Which orbitals give the best lower bound from a few operators: 8 electrons in 6 orbitals of the acetaldehyde enolate with its C1–C2 bond stretched to 3.45 Å

The acetaldehyde enolate (C₂H₃O⁻, SMILES C=C[O-], with its heavy atoms numbered from the left), with its C1–C2 bond stretched from 1.35 to 3.45 Å. It lies in the xy plane. Bond lengths in Å: C1–H5 1.08. We keep 8 electrons in 6 delocalized RHF/cc-pVDZ orbitals, named by their main parts, and freeze the other 16. Filled in the mean field: 1 = σ(C1–H5), 2 = sp(C2) + p(O), 3 = sp(C2) − p(O), 4 = pz(C1). Empty: 5 = p(C1), 6 = σ*(C1–H5).

Let a_p and b_p remove an up and a down electron from orbital p, and E_pq = a_p†a_q + b_p†b_q. Then H = Σ h_pq E_pq + ½ Σ (pq|rs) (E_pq E_rs − δ_qr E_ps) is defined by these rounded integrals, with h_pq = h_qp and (pq|rs) = (qp|rs) = (rs|pq). Any others are set to zero. That can drop small repulsion integrals, apart from their mean field, which we add to h. With that and the rounding, this H is only a model of the active space. Energies are in millihartree.
h11 = −2713, h22 = −2137, h33 = −2025, h44 = −2174, h55 = −2294, h66 = −1792, h12 = 9, h13 = 1, h15 = −64, h16 = −229, h23 = −42, h25 = −4, h26 = 6, h35 = −114, h36 = 11, h56 = 25
(11|11) = 680, (11|22) = 136, (11|33) = 173, (11|44) = 470, (11|55) = 459, (11|66) = 622, (22|22) = 521, (22|33) = 453, (22|44) = 143, (22|55) = 204, (22|66) = 134, (33|33) = 430, (33|44) = 183, (33|55) = 247, (33|66) = 170, (44|44) = 523, (44|55) = 458, (44|66) = 459, (55|55) = 529, (55|66) = 450, (66|66) = 626
(13|13) = 6, (14|14) = 51, (15|15) = 57, (16|16) = 136, (23|23) = 170, (25|25) = 22, (34|34) = 3, (35|35) = 62, (36|36) = 4, (45|45) = 29, (46|46) = 25, (56|56) = 40
(11|12) = −15, (11|13) = −20, (11|15) = −18, (11|16) = 25, (11|23) = 29, (11|25) = 19, (11|35) = 91, (11|36) = 7, (11|56) = 38, (22|12) = 7, (22|13) = 7, (22|15) = 10, (22|16) = 8, (22|23) = −75, (22|25) = −12, (22|26) = 2, (22|35) = −97, (22|36) = 4, (22|56) = −7, (33|12) = 7, (33|13) = 9, (33|15) = 15, (33|16) = 15, (33|23) = −6, (33|25) = −24, (33|26) = 2, (33|35) = −77, (33|36) = 2, (33|56) = −9, (44|12) = −6, (44|15) = 23, (44|16) = 94, (44|23) = 33, (44|25) = 17, (44|26) = −5, (44|35) = 89, (44|36) = −12, (44|56) = −18, (55|12) = −2, (55|13) = 9, (55|15) = 52, (55|16) = 87, (55|23) = 46, (55|25) = 11, (55|26) = −4, (55|35) = 85, (55|36) = −10, (55|56) = −14, (66|12) = −14, (66|13) = −21, (66|15) = −28, (66|16) = 8, (66|23) = 29, (66|25) = 19, (66|35) = 89, (66|36) = 3, (66|56) = 24
(12|13) = 2, (12|15) = 5, (12|16) = 2, (12|35) = −3, (13|15) = 16, (13|16) = 10, (13|23) = 4, (13|25) = −2, (14|34) = 5, (14|45) = 15, (14|46) = 28, (15|16) = 37, (15|23) = 4, (15|25) = 2, (15|35) = 11, (15|56) = 8, (16|23) = 5, (16|25) = 4, (16|26) = −6, (16|35) = 19, (16|36) = −15, (16|56) = −34, (23|25) = −50, (23|26) = 3, (23|35) = 2, (23|56) = −4, (24|45) = 2, (25|26) = −2, (25|35) = 20, (25|36) = −2, (26|35) = −3, (26|56) = 4, (34|45) = 9, (35|36) = −5, (35|56) = −2, (36|56) = 12, (45|46) = 4

E₀ is the lowest energy of this finite-basis H for 8 electrons with total spin 0. ⟨H⟩ is linear in the moments γ_pq = ⟨E_pq⟩ and Γ(pq|rs) = ⟨E_pq E_rs⟩ − δ_qr γ_ps, the spin-free one- and two-electron reduced density matrices (RDMs). As H is real, we can take the state to be real, with γ_pq = γ_qp and Γ(pq|rs) = Γ(rs|pq) = Γ(qp|sr). Minimizing ⟨H⟩ over all values of the moments that meet a chosen set of necessary conditions is a semidefinite program, and gives a lower bound (the variational 2-RDM method, or bootstrap).

Our operators are the excitations E_pq, the triplet excitations M_pq = √6 b_p†a_q, the singlet pairs S_pq = b_q a_p + b_p a_q, the triplet pairs T_pq = √6 a_q a_p, the hole pairs S† and T†, and c_p = √2 a_p and c†. The square roots only clear fractions. Averaging a state over all directions of its spin leaves γ and Γ unchanged, so we always do so, for trial states too. Then γ and Γ determine the averages of our operators' products. Normal ordering gives
⟨S_pq†S_rs⟩ = Γ(pr|qs) + Γ(ps|qr)
⟨T_pq†T_rs⟩ = Γ(pr|qs) − Γ(ps|qr)
For holes, add 2δ_pq w_rs + 2δ_rs w_pq − δ_ps w_rq − δ_rq w_ps to each Γ(pq|rs), where w = δ − γ.

The N-representability conditions that we impose are:
- Sum rules, two for the number of electrons and one for the total spin: Σ γ_pp = 8, Σ_r Γ(pq|rr) = 7γ_pq and Σ_r Γ(pr|rq) = −2γ_pq.
- Box bounds: 0 ≤ γ_pp ≤ 2, 0 ≤ Γ(pp|qq) ≤ 4, and any other γ is within ±1 and Γ within ±2.
- ⟨A†A⟩ ≥ 0 for each single operator A above.
- The square O†O has ⟨O†O⟩ ≥ 0 for every real combination O of the operators in a chosen basis, so that their moment matrix ⟨A†B⟩ is positive semidefinite. It has a block for each type of operator, and the constant 1 counts as type E. Complete blocks give the P (S, T), Q (S†, T†) and G (E, M) conditions.

This H is small enough to diagonalize, so we do that first. To make a trial state, we take the main kets of the exact lowest state, and optimize and round their amplitudes. This trial state, which we don't normalize, gives an upper bound. In its kets, pq creates the singlet pair a_p†b_q† + a_q†b_p†, and pp creates a_p†b_p†.
ψ = 500|11 22 33 44⟩ − 195|11 22 33 55⟩ − 38|11 22 44 55⟩ − 38|22 33 44 66⟩ + 19|11 22 35 44⟩ − 16|22 33 44 55⟩ + 15|22 33 55 66⟩ − 14|22 33 44 56⟩ + 11|11 23 44 55⟩ + 8|13 22 44 55⟩ + 7|11 22 33 56⟩ − 7|11 33 44 55⟩ − 7|16 22 35 44⟩ + 6|11 25 33 44⟩ − 5|13 22 44 66⟩ − 4|15 22 33 44⟩ + 4|15 22 33 66⟩ − 3|11 22 33 66⟩ − 3|16 22 33 44⟩ + 3|16 22 44 55⟩ + 3|22 44 55 66⟩ − 2|11 22 35 66⟩ + 2|11 22 44 56⟩ − 2|12 33 44 66⟩ − |16 25 33 44⟩
Its energy is U ≈ −10205.302, and its correlation energy, counted from its first ket, is 33. The orbitals hold 1.98, 2.00, 1.99, 1.74, 0.28 and 0.01 electrons. By the gap we mean U minus the lower bound, and by a gain or loss a rise or fall of the lower bound. We also solve with complete blocks beforehand, and use that bound and E₀ to judge our progress and decide when to stop.

We start with these operators in the basis:
Complete blocks: E, M
The bound is then −10252.2.

A complete block is the same condition in any orbitals, but a few operators are not, and nor are the box bounds. We add up to 15 operators in these orbitals, and then start again in atom-centred orbitals that span the same space. To set that budget, we made a first run in each set of orbitals, not shown here. Each could go past 15 operators while its gap was still large, but had to stop once it had 27 or more. They added 15 and 15 respectively. We took the smallest number, but at least 15. At each step we look for single operators or small groups that would rule out the current minimizer, and shortlist them, mainly by cheap estimates that use ψ. We try each candidate by solving again, and keep the one that raises the bound most per operator. Those that we show or work through are picked afterwards: the winner, and a sample that favours large gains and violations. Choices are made before rounding, and ties or very near ties are broken arbitrarily. Gains, losses and computed bounds follow from the rounded gaps, so a very small gain or loss shows as zero. Moments, matrix entries, weights and other diagnostics are each rounded from unrounded values, so they can disagree in the last digits, or show as zero when small. Numbers are computed in floating point unless they are called proved. Proved bounds are rounded outwards, and the windows between them come from the printed numbers, as do percentages. By the minimizer we mean the optimal moments, taken near their analytic centre if they aren't unique.

The dual solution is a certificate: it writes ⟨H⟩ as the bound plus nonnegative terms, such as weighted squares. A term's slack is its value in ψ, so the slacks add up to the gap and show where the bound, or ψ, falls short. In a tight certificate, an operator's square can therefore have a large weight only if the operator nearly annihilates ψ. A certificate's split into squares isn't unique, so squares that we quote in different places can come from different splits.

Step 1. The gap is 46.9. We try 12 candidates, and show 8.
Slack in each block or other part of the certificate, leaving out any that rounds to zero: single operators 1.7, E 35.6, M 9.6.
Terms with most slack, taking at most one from each block: the square of E66 + E11 + 0.9 E44 − 4.22 + … with weight 271 has 23.
(a) The minimizer has Γ(33|33) = 1.57 (1.98 in ψ) and Γ(33|35) = 0.23 (0.06 in ψ; coefficient −154 in ⟨H⟩). For A = S33† and B = S35†,
⟨A†A⟩ = 4 − 4γ33 + 2Γ(33|33) = 0
⟨A†B⟩ = −2γ35 + 2Γ(33|35) = 0.29, ⟨B†B⟩ = 2 − γ33 − γ55 + Γ(33|55) + Γ(35|53) = 0.20
So O = A − 0.7B has ⟨O†O⟩ = −0.31, against 0.009 in ψ.
Adding S33† and S35† gains 12.5.
(b) The minimizer has γ55 = 0.98 (0.28 in ψ). For A = T23† and B = T25†,
⟨A†A⟩ = 6 − 3γ22 − 3γ33 + Γ(22|33) − Γ(23|32) = 0
⟨A†B⟩ = −3γ35 + Γ(22|35) − Γ(23|52) = 0.039, ⟨B†B⟩ = 6 − 3γ22 − 3γ55 + Γ(22|55) − Γ(25|52) = 0
So O = A − B has ⟨O†O⟩ = −0.078, against 0.0001 in ψ.
Adding T23† and T25† gains 1.8.
(c) The minimizer has Γ(33|33) = 1.57 (1.98 in ψ) and Γ(23|23) = −0.07 (0.00 in ψ; coefficient 170 in ⟨H⟩). For A = S22† and B = S33†,
⟨A†A⟩ = 4 − 4γ22 + 2Γ(22|22) = 0
⟨A†B⟩ = 2Γ(23|23) = −0.14, ⟨B†B⟩ = 4 − 4γ33 + 2Γ(33|33) = 0
So O = A + B has ⟨O†O⟩ = −0.28, against 0.028 in ψ.
Adding S22† and S33† gains 4.7.
Gains from other candidates: S11† and S44† → 1.1; S33† and S44† → 0.8; S33†, S44† and S55† → 6.4; S33† and S55† → 2.6; S44† and S55† → 3.3.
We keep S33† and S35†. Since S33† puts an electron into the nearly full sp(C2) − p(O), it nearly annihilates ψ, and its square averages to only 0.020 there. The new certificate has S33† in the square of S33† − 0.43 S35†, with weight 118.

In tables, O combines the new operators, and perhaps some already in the basis, so that its square has a negative average at the minimizer.

Step 2. The gap is 34.4. We try 19 candidates, and show 9.
The off-diagonal moments that lower the minimizer's energy most, relative to ψ, are Γ(15|51) = −0.66 (−0.27 in ψ; coefficient 57 in ⟨H⟩), Γ(35|53) = −0.51 (−0.26 in ψ; coefficient 62 in ⟨H⟩), Γ(16|16) = −0.23 (−0.15 in ψ; coefficient 136 in ⟨H⟩) and Γ(22|35) = 0.18 (0.12 in ψ; coefficient −194 in ⟨H⟩).
add | O | ⟨O†O⟩ | in ψ | gain
S11†, S44†, S55† | S44† + 0.8 S11† + 0.5 S55† | −0.83 | 0.043 | 13.4
S22† | S22† + 0.9 S33† | −0.19 | 0.024 | 5.9
S22†, S44†, S55† | S33† + S44† + 0.6 S55† + 0.5 S22† | −1.9 | 0.06 | 13.8
S22†, S55† | S33† + 0.8 S22† + 0.3 S55† | −0.46 | 0.16 | 11.6
S23† | S23† − 0.9 S33† | −0.085 | 0.0077 | 2.6
S44† | S33† + 0.6 S44† | −0.26 | 0.33 | 0.4
S44†, S55† | S33† + S44† + 0.6 S55† | −1.6 | 0.06 | 7.2
S55† | S33† + 0.3 S55† | −0.13 | 0.17 | 3.3
T25†, T35† | T25† + T35† | −0.25 | 0.001 | 1.7
We keep S22†, which puts a singlet pair into sp(C2) + p(O). Since S22† puts an electron into the nearly full sp(C2) + p(O), it nearly annihilates ψ, and its square averages to only 0.0007 there. The new certificate has S22† in the square of S22† + 0.42 S33† − 0.31 S35†, with weight 88, and its cross terms with S22† supply 149 of the coefficient 170 of Γ(23|23) in ⟨H⟩.

Step 3. The gap is 28.49. We try 18 candidates, and show 7.
Terms with most slack: the square of E66 + 0.96 E11 + 0.87 E44 − 4.68 + … with weight 164 has 8; the square of M14 + 0.76 M46 − 0.23 M45 − 0.2 M41 + … with weight 14 has 2.0.
add | O | ⟨O†O⟩ | in ψ | gain
S11†, S44†, S55† | S44† + 0.8 S11† + 0.5 S55† | −0.83 | 0.043 | 14.46
S23† | S22† − S23† | −0.078 | 0.0002 | 4.17
S44† | S33† + 0.6 S44† | −0.11 | 0.33 | 0.24
S44†, S55† | S44† + 0.9 S33† + 0.6 S55† | −1.0 | 0.07 | 7.88
S55† | S33† + 0.2 S55† | −0.12 | 0.053 | 5.70
T24†, T34† | T24† − T34† | −0.18 | <0.001 | 0.87
T25†, T35† | T25† + T35† | −0.19 | 0.001 | 1.28
We keep S55†, which puts a singlet pair into p(C1). To see why S33† and S55† go together, note that S33†|11 22 44 55⟩ = S55†|11 22 33 44⟩. These kets have amplitudes −38 and 500 in ψ, so they cancel in S33† + 0.076 S55†. Its square averages to 0.00032 in ψ, against 0.020 for S33† alone. The new certificate has S55† in the square of S33† − 0.57 S35† + 0.54 S22† + 0.09 S55†, with weight 116, and its cross terms with S55† supply 42 of the coefficient 62 of Γ(35|35) in ⟨H⟩.

Steps 4 to 10, showing only what we keep:
step | gap | add | O | ⟨O†O⟩ | in ψ | gain
4 | 22.79 | S23† | S23† + 0.2 S55† | −0.065 | 0.11 | 5.90
5 | 16.89 | S11†, S44† | S11† + S44† + 0.5 S55† | −0.80 | 0.049 | 7.25
6 | 9.64 | S66† | S11† + 0.7 S44† + 0.4 S55† + 0.2 S66† | −0.11 | 0.092 | 2.87
7 | 6.77 | S13† | S13† + 0.9 S44† + 0.4 S55† | −0.27 | 0.005 | 0.74
8 | 6.03 | S25† | S25† − 0.9 S23† | −0.014 | 0.0003 | 0.44
9 | 5.59 | S11, S44, S55, S66 | S66 + 0.8 S55 + 0.3 S44 + 0.1 S11 | −0.22 | 0.022 | 1.78
10 | 3.81 | S16† | S16† + 0.8 S44† + 0.3 S55† | −0.011 | 0.0085 | 0.38

With 15 operators added, the bound is −10208.73 and the gap is 3.43.

The sum-of-squares certificate for the conditions that we chose, rounded to rational numbers and verified in exact arithmetic, proves E₀ ≥ −10208.74. These are some of its main squares:
weight | operator | slack
361 | E16 + 0.26 E15 − 0.25 E56 − 0.28 + … | 0.38
230 | E66 + 0.96 E11 + 0.34 E56 − 2.99 + … | 0.43
7.1 | M45 − 0.7 M14 + 0.41 M46 − 0.34 M54 + … | 0.20
The sum E11 + E66 counts the electrons in σ(C1–H5) and σ*(C1–H5) together, and that number fluctuates much less than its parts: its variance is 0.0063 in ψ, against 0.027 for E66 alone.

With the trial state, we have proved −10208.74 ≤ E₀ ≤ −10205.30, a window of 3.44, or 10% of ψ's correlation energy. Our earlier diagonalization gave E₀ ≈ −10205.56, so the lower bound is off by 3.18 and the upper by 0.26.

Now take atom-centred orbitals. In terms of the first set of orbitals χ, they are:
1 = sp(C1→H5) ≈ 0.75χ1 + 0.16χ5 + 0.64χ6
2 = s(H5) ≈ 0.66χ1 − 0.05χ3 − 0.17χ5 − 0.73χ6
3 = sp(C2) ≈ 0.63χ2 + 0.71χ3 − 0.31χ5
4 = p(O) ≈ 0.77χ2 − 0.62χ3 + 0.15χ5
5 = pz(C1) ≈ χ4
6 = p(C1) ≈ 0.09χ2 + 0.33χ3 + 0.91χ5 − 0.25χ6
The integrals are rounded afresh, so E₀ may change a little:
h11 = −2558, h22 = −1967, h33 = −2081, h44 = −2037, h55 = −2174, h66 = −2318, h12 = −415, h13 = 5, h14 = −1, h16 = −70, h23 = 4, h24 = −4, h26 = 79, h34 = −81, h36 = −4, h46 = 4
(11|11) = 808, (11|22) = 495, (11|33) = 179, (11|44) = 123, (11|55) = 557, (11|66) = 583, (22|22) = 787, (22|33) = 145, (22|44) = 109, (22|55) = 364, (22|66) = 358, (33|33) = 635, (33|44) = 306, (33|55) = 177, (33|66) = 213, (44|44) = 755, (44|55) = 121, (44|66) = 138, (55|55) = 523, (55|66) = 494, (66|66) = 599
(12|12) = 13, (15|15) = 71, (16|16) = 70, (25|25) = 7, (26|26) = 9, (34|34) = 3, (36|36) = 3, (56|56) = 30
(11|12) = 6, (11|13) = −6, (11|14) = 4, (11|16) = −12, (11|23) = −2, (11|26) = −4, (11|34) = −3, (11|36) = −22, (11|46) = 11, (22|12) = 14, (22|16) = −28, (22|23) = −6, (22|24) = 2, (22|26) = −34, (22|34) = −2, (22|36) = −9, (22|46) = 4, (33|13) = −2, (33|16) = 14, (33|26) = 7, (33|36) = −4, (33|46) = −4, (44|16) = 8, (44|26) = 2, (44|34) = 5, (44|36) = −5, (55|12) = −3, (55|13) = −2, (55|16) = −10, (55|26) = 8, (55|34) = −3, (55|36) = −14, (55|46) = 7, (66|12) = −8, (66|13) = −3, (66|14) = 2, (66|16) = 11, (66|26) = 17, (66|34) = −4, (66|36) = −16, (66|46) = 9
(12|16) = −3, (12|26) = −5, (13|16) = −6, (14|16) = 2, (15|25) = 8, (15|56) = 9, (16|26) = 5, (16|36) = 2, (25|56) = 2

As before, we first diagonalize H, solve with complete blocks, and make a trial state:
ψ = 100|12 33 44 55⟩ + 99|11 33 44 55⟩ + 70|22 33 44 55⟩ − 42|12 33 44 66⟩ + 41|12 36 44 55⟩ − 40|11 33 44 66⟩ + 36|11 36 44 55⟩ + 32|22 36 44 55⟩ − 31|22 33 44 66⟩ − 18|12 33 46 55⟩ − 16|11 33 46 55⟩ − 15|22 33 46 55⟩ + 14|11 26 33 44⟩ − 11|11 23 44 55⟩ − 10|16 22 33 44⟩ + 8|13 22 44 55⟩ + 6|11 24 33 55⟩ + 6|12 44 55 66⟩ + 5|11 44 55 66⟩ + 5|22 44 55 66⟩ − 5|33 44 55 66⟩ − 4|11 22 33 44⟩ − 4|14 22 33 55⟩ − 4|16 33 44 55⟩ + 3|11 34 55 66⟩ + 3|12 34 55 66⟩ + 3|22 34 55 66⟩ + 2|13 44 55 66⟩ − |11 26 44 55⟩ + |16 23 44 55⟩
Its energy is U ≈ −10199.575, and its correlation energy, counted from the determinant of its most occupied natural orbitals, is 33. The orbitals hold 1.12, 0.90, 1.79, 1.96, 1.76 and 0.48 electrons, each rounded separately.

With the same starting basis, the bound is −10220.19.

Steps 1 to 3, showing only what we keep:
step | gap | add | O | ⟨O†O⟩ | in ψ | gain
1 | 20.61 | S11†, S12†, S55†, S66† | S55† + 0.9 S11† + 0.5 S12† + 0.5 S66† | −0.58 | 0.091 | 8.81
2 | 11.80 | S33† | S33† + 0.4 S55† | −0.076 | 0.035 | 3.55
3 | 8.25 | S34† | S34† − 0.5 S55† − 0.1 S66† | −0.020 | 0.026 | 0.88

Step 4. The gap is 7.37. We try 16 candidates.
Slack by part: E 3.0, M 3.2, S† 1.2.
Terms with most slack: the square of S11† + 0.69 S12† + 0.18 S55† + 0.15 S66† + … with weight 80 has 1.1; the square of E22 + 0.43 E11 − 0.29 E62 − 1.27 + … with weight 276 has 1.0.
Off the diagonal, the energy is lowered most by Γ(16|16) = −0.06 (−0.01 in ψ; coefficient 70 in ⟨H⟩), Γ(15|15) = −0.04 (0.00 in ψ; coefficient 71 in ⟨H⟩), Γ(16|61) = −0.30 (−0.26 in ψ; coefficient 70 in ⟨H⟩) and γ16 = 0.065 (0.049 in ψ; coefficient −140 in ⟨H⟩).
As a check, we then solve for each operator not yet in block S†, with these gains: S13† → 0.33; S14† → 0.30; S15† → 0.00; S16† → 0.63; S22† → 0.15; S23† → 0.51; S24† → 0.32; S25† → 0.00; S26† → 0.27; S35† → 0.00; S36† → 0.30; S44† → 0.12; S45† → 0.00; S46† → 0.26; S56† → 0.00.
The best of these is also the best of our candidates. We keep S16†, which puts a singlet pair into sp(C1→H5) and p(C1).

Step 5. The gap is 6.74. We try 15 candidates, and show 9.
(a) The minimizer has Γ(44|44) = 1.899 (1.912 in ψ). For A = S44† and B = S55†,
⟨A†A⟩ = 4 − 4γ44 + 2Γ(44|44) = 0
⟨A†B⟩ = 2Γ(45|45) = −0.022, ⟨B†B⟩ = 4 − 4γ55 + 2Γ(55|55) = 0.40
So O = A + 0.06B has ⟨O†O⟩ = −0.0012, against 0.0017 in ψ.
Adding S44† gains 0.12.
(b) The minimizer has γ66 = 0.52 (0.48 in ψ). For A = T36† and B = T13†,
⟨A†A⟩ = 6 − 3γ33 − 3γ66 + Γ(33|66) − Γ(36|63) = 0.006
⟨A†B⟩ = 3γ16 + Γ(13|36) − Γ(16|33) = 0.093, ⟨B†B⟩ = 6 − 3γ11 − 3γ33 + Γ(11|33) − Γ(13|31) = 0.32
So O = A − 0.3B has ⟨O†O⟩ = −0.021, against 0.0010 in ψ.
Adding T13† and T36† gains 0.52.
(c) The minimizer has Γ(15|25) = 0.11 (0.02 in ψ; coefficient 16 in ⟨H⟩). For A = S12†, B = S22†, C = S55† and D = S66†,
⟨A†A⟩ = 2 − γ11 − γ22 + Γ(11|22) + Γ(12|21) = 1.150
⟨A†B⟩ = −2γ12 + 2Γ(12|22) = −1.0750, ⟨B†B⟩ = 4 − 4γ22 + 2Γ(22|22) = 1.017
⟨A†C⟩ = 2Γ(15|25) = 0.215, ⟨B†C⟩ = 2Γ(25|25) = −0.117, ⟨C†C⟩ = 4 − 4γ55 + 2Γ(55|55) = 0.403
⟨A†D⟩ = 2Γ(16|26) = −0.071, ⟨B†D⟩ = 2Γ(26|26) = −0.078, ⟨C†D⟩ = 2Γ(56|56) = −0.882, ⟨D†D⟩ = 4 − 4γ66 + 2Γ(66|66) = 2.34
So O = A + B − 0.6C − 0.15D has ⟨O†O⟩ = −0.017, against 0.026 in ψ.
Adding S22† gains 0.35.
Gains from other candidates: S13† → 0.22; S14† → 0.14; S24† → 0.04; S26† → 0.13; S36† → 0.32; T13†, T36† and T46† → 0.53.
We keep S22†, which puts a singlet pair into s(H5). The operator S22† + 1.1 S12† puts an electron into the bonding combination of s(H5) and sp(C1→H5), φ2 + 1.1φ1 (where φ_p is orbital p), which already holds 1.98 electrons. So its square averages to only 0.031 in ψ, against 1.1 for S22† alone. The new certificate has S22† in the square of S12† + 0.66 S11† + 0.54 S22† − 0.14 S55† + …, with weight 45.

Step 6. The gap is 6.39. We try 15 candidates, and show 8.
(a) The minimizer has γ66 = 0.55 (0.48 in ψ). For A = T36† and B = T14†,
⟨A†A⟩ = 6 − 3γ33 − 3γ66 + Γ(33|66) − Γ(36|63) = 0.007
⟨A†B⟩ = Γ(13|46) − Γ(16|43) = −0.043, ⟨B†B⟩ = 6 − 3γ11 − 3γ44 + Γ(11|44) − Γ(14|41) = 0.07
So O = A + 0.5B has ⟨O†O⟩ = −0.019, against 0.0008 in ψ.
Adding T14† and T36† gains 0.35.
(b) The minimizer has γ66 = 0.55 (0.48 in ψ). For A = T36† and B = T13†,
⟨A†A⟩ = 6 − 3γ33 − 3γ66 + Γ(33|66) − Γ(36|63) = 0.007
⟨A†B⟩ = 3γ16 + Γ(13|36) − Γ(16|33) = 0.092, ⟨B†B⟩ = 6 − 3γ11 − 3γ33 + Γ(11|33) − Γ(13|31) = 0.31
So O = A − 0.3B has ⟨O†O⟩ = −0.020, against 0.0010 in ψ.
Adding T13† and T36† gains 0.45.
(c) The minimizer has γ66 = 0.55 (0.48 in ψ) and Γ(36|63) = −0.12 (−0.07 in ψ; coefficient 3 in ⟨H⟩). For A = S36†, B = S33†, C = S66† and D = S16†,
⟨A†A⟩ = 2 − γ33 − γ66 + Γ(33|66) + Γ(36|63) = 0.404
⟨A†B⟩ = −2γ36 + 2Γ(33|36) = −0.0610, ⟨B†B⟩ = 4 − 4γ33 + 2Γ(33|33) = 0.007
⟨A†C⟩ = −2γ36 + 2Γ(36|66) = −0.943, ⟨B†C⟩ = 2Γ(36|36) = 0.125, ⟨C†C⟩ = 4 − 4γ66 + 2Γ(66|66) = 2.244
⟨A†D⟩ = −γ13 + Γ(13|66) + Γ(16|63) = −0.049, ⟨B†D⟩ = 2Γ(13|63) = 0.008, ⟨C†D⟩ = −2γ16 + 2Γ(16|66) = −0.10, ⟨D†D⟩ = 2 − γ11 − γ66 + Γ(11|66) + Γ(16|61) = 0.62
So O = A + 0.8B + 0.4C + 0.1D has ⟨O†O⟩ = −0.015, against 0.0087 in ψ.
Adding S36† gains 0.37.
Gains from other candidates: S13† → 0.18; S26† → 0.11; S46† → 0.23; T13†, T26† and T36† → 0.46; T16† and T36† → 0.25.
We keep S36†, which puts a singlet pair into sp(C2) and p(C1). The operator S36† + 0.4 S66† puts an electron into the combination of orbitals φ3 + 0.4φ6, which already holds 1.98 electrons. So its square averages to only 0.014 in ψ, against 0.41 for S36† alone. The new certificate has S36† in the square of S33† + 0.91 S36† − 0.44 S34† + 0.32 S66† + …, with weight 32.

Step 7. The gap is 6.02. We try 13 candidates, and show 8.
(a) The minimizer has γ66 = 0.55 (0.48 in ψ). For A = T36† and B = T13†,
⟨A†A⟩ = 6 − 3γ33 − 3γ66 + Γ(33|66) − Γ(36|63) = 0.014
⟨A†B⟩ = 3γ16 + Γ(13|36) − Γ(16|33) = 0.089, ⟨B†B⟩ = 6 − 3γ11 − 3γ33 + Γ(11|33) − Γ(13|31) = 0.30
So O = A − 0.3B has ⟨O†O⟩ = −0.012, against 0.0010 in ψ.
Adding T13† and T36† gains 0.26.
(b) The minimizer has Γ(55|55) = 1.62 (1.76 in ψ) and Γ(15|35) = 0.014 (0.037 in ψ; coefficient 0 in ⟨H⟩). For A = S13†, B = S55†, C = S16† and D = S66†,
⟨A†A⟩ = 2 − γ11 − γ33 + Γ(11|33) + Γ(13|31) = 0.122
⟨A†B⟩ = 2Γ(15|35) = 0.027, ⟨B†B⟩ = 4 − 4γ55 + 2Γ(55|55) = 0.420
⟨A†C⟩ = −γ36 + Γ(11|36) + Γ(13|61) = −0.256, ⟨B†C⟩ = 2Γ(15|65) = −0.106, ⟨C†C⟩ = 2 − γ11 − γ66 + Γ(11|66) + Γ(16|61) = 0.626
⟨A†D⟩ = 2Γ(16|36) = −0.039, ⟨B†D⟩ = 2Γ(56|56) = −0.889, ⟨C†D⟩ = −2γ16 + 2Γ(16|66) = −0.094, ⟨D†D⟩ = 4 − 4γ66 + 2Γ(66|66) = 2.27
So O = A + 0.8B + 0.6C + 0.3D has ⟨O†O⟩ = −0.029, against 0.025 in ψ.
Adding S13† gains 0.23.
(c) The minimizer has Γ(44|44) = 1.903 (1.912 in ψ). For A = S44† and B = S55†,
⟨A†A⟩ = 4 − 4γ44 + 2Γ(44|44) = 0
⟨A†B⟩ = 2Γ(45|45) = −0.023, ⟨B†B⟩ = 4 − 4γ55 + 2Γ(55|55) = 0.42
So O = A + 0.05B has ⟨O†O⟩ = −0.0013, against 0.0012 in ψ.
Adding S44† gains 0.09.
Gains from other candidates: S12, S22 and S55 → 0.34; S23† → 0.10; S26† → 0.15; S46† → 0.03; T13†, T26† and T36† → 0.27.
We keep S13†, which puts a singlet pair into sp(C1→H5) and sp(C2). The operator S13† + 0.4 S16† puts an electron into the combination of orbitals φ3 + 0.4φ6, which already holds 1.98 electrons. So its square averages to only 0.013 in ψ, against 0.11 for S13† alone. The new certificate has S13† in the square of S33† − 0.51 S34† + 0.34 S36† + 0.19 S13† + 0.09 S16† + …, with weight 127, and its cross terms with S13† supply −4.2 of the coefficient −8 of γ36 in ⟨H⟩.

Step 8. The gap is 5.79. We try 12 candidates, and show 7.
add | O | ⟨O†O⟩ | in ψ | gain
S11, S12, S22 | S12 − 0.8 S22 − 0.44 S11 | −0.0084 | 0.0026 | 0.16
S12, S22, S55, S66 | S22 − 0.7 S12 + 0.4 S66 + 0.2 S55 | −0.059 | 0.060 | 0.96
S14† | S14† − 0.8 S55† − 0.4 S16† − 0.35 S66† − 0.2 S11† | −0.015 | 0.012 | 0.03
S26† | S36† − S55† − 0.8 S16† − 0.6 S26† + 0.1 S12† | −0.024 | 0.021 | 0.08
S44† | S44† + 0.7 S33† + 0.15 S55† | −0.0047 | 0.0018 | 0.11
T12†, T13†, T36† | T36† − 0.3 T12† − 0.3 T13† | −0.0088 | 0.00074 | 0.11
T13†, T36† | T36† − 0.3 T13† | −0.0064 | 0.0010 | 0.08
We keep S12, S22, S55 and S66. The new certificate has S55 in the square of S22 − 0.74 S12 + 0.14 S66 + 0.1 S55, with weight 42.

Step 9. The gap is 4.83. We try 17 candidates, and show 9.
Terms with most slack: the square of S22 − 0.74 S12 + 0.14 S66 + 0.1 S55 with weight 42 has 1.0; the square of E11 + 0.81 E22 − 0.41 E61 − 2.5 + … with weight 92 has 0.8.
Off the diagonal, the energy is lowered most by γ26 = −0.109 (−0.087 in ψ; coefficient 158 in ⟨H⟩), Γ(16|61) = −0.30 (−0.26 in ψ; coefficient 70 in ⟨H⟩), Γ(16|16) = −0.044 (−0.013 in ψ; coefficient 70 in ⟨H⟩) and Γ(15|15) = −0.030 (−0.003 in ψ; coefficient 71 in ⟨H⟩).
add | O | ⟨O†O⟩ | in ψ | gain
S11 | S12 − 0.7 S22 − 0.5 S11 − 0.1 S55 | −0.019 | 0.026 | 1.33
S13 | S22 − 0.74 S12 + 0.14 S66 + 0.1 S55 + 0.05 S13 | −0.0025 | 0.024 | 0.09
S14 | S22 − 0.74 S12 + 0.15 S66 + 0.1 S55 − 0.03 S14 | −0.0010 | 0.025 | 0.03
S16 | S22 − 0.7 S12 + 0.2 S16 + 0.07 S55 | −0.011 | 0.013 | 0.82
S23 | S22 − 0.74 S12 + 0.2 S66 + 0.1 S55 + 0.08 S23 | −0.0043 | 0.021 | 0.18
S26 | S22 − 0.7 S12 + 0.3 S26 + 0.2 S66 + 0.1 S55 | −0.022 | 0.017 | 0.94
S23† | S13† + 0.9 S23† − 0.8 S55† + 0.7 S36† − 0.1 S11† | −0.012 | 0.015 | 0.02
S24† | S24† − 0.8 S55† − 0.6 S11† + 0.4 S22† − 0.32 S66† | −0.0068 | 0.012 | 0.03
S26† | S55† − 0.9 S36† + 0.8 S26† − 0.7 S13† + 0.7 S16† | −0.030 | 0.025 | 0.05
We keep S11, which takes a singlet pair from sp(C1→H5). The operator S11 − 1.1 S12 takes an electron from the antibonding combination of sp(C1→H5) and s(H5), φ1 − 1.1φ2, which holds only 0.04 electrons. So its square averages to only 0.060 in ψ, against 1.1 for S11 alone. The new certificate has S11 in the square of S12 − 0.81 S22 − 0.43 S11 − 0.06 S55 + …, with weight 77.

With 15 operators added, the bound is −10203.08 and the gap is 3.50.

The sum-of-squares certificate for the conditions that we chose, rounded to rational numbers and verified in exact arithmetic, proves E₀ ≥ −10203.08. These are some of its main squares:
weight | operator | slack
312 | E22 + 0.32 E12 − 0.29 E21 − 1.2 + … | 0.43
256 | E11 − 0.48 E12 + 0.36 E21 − 1.84 + … | 0.26
82 | M11 + 0.84 M22 + 0.27 M44 − 0.17 M16 + … | 0.14

With the trial state, we have proved −10203.08 ≤ E₀ ≤ −10199.57, a window of 3.51, or 11% of ψ's correlation energy. Our earlier diagonalization gave E₀ ≈ −10200.42, so the lower bound is off by 2.66 and the upper by 0.85.

Each set of orbitals has its own trial state, and complete blocks would leave them gaps of 2.085 and 2.586. So to compare them, we give how far each gap is above that:
operators added, at most | delocalized orbitals | atom-centred orbitals
0 | 44.8 | 18.02
3 | 26.40 | 18.02
6 | 14.80 | 4.78
9 | 3.94 | 3.43
12 | 3.50 | 3.20
15 | 1.34 | 0.91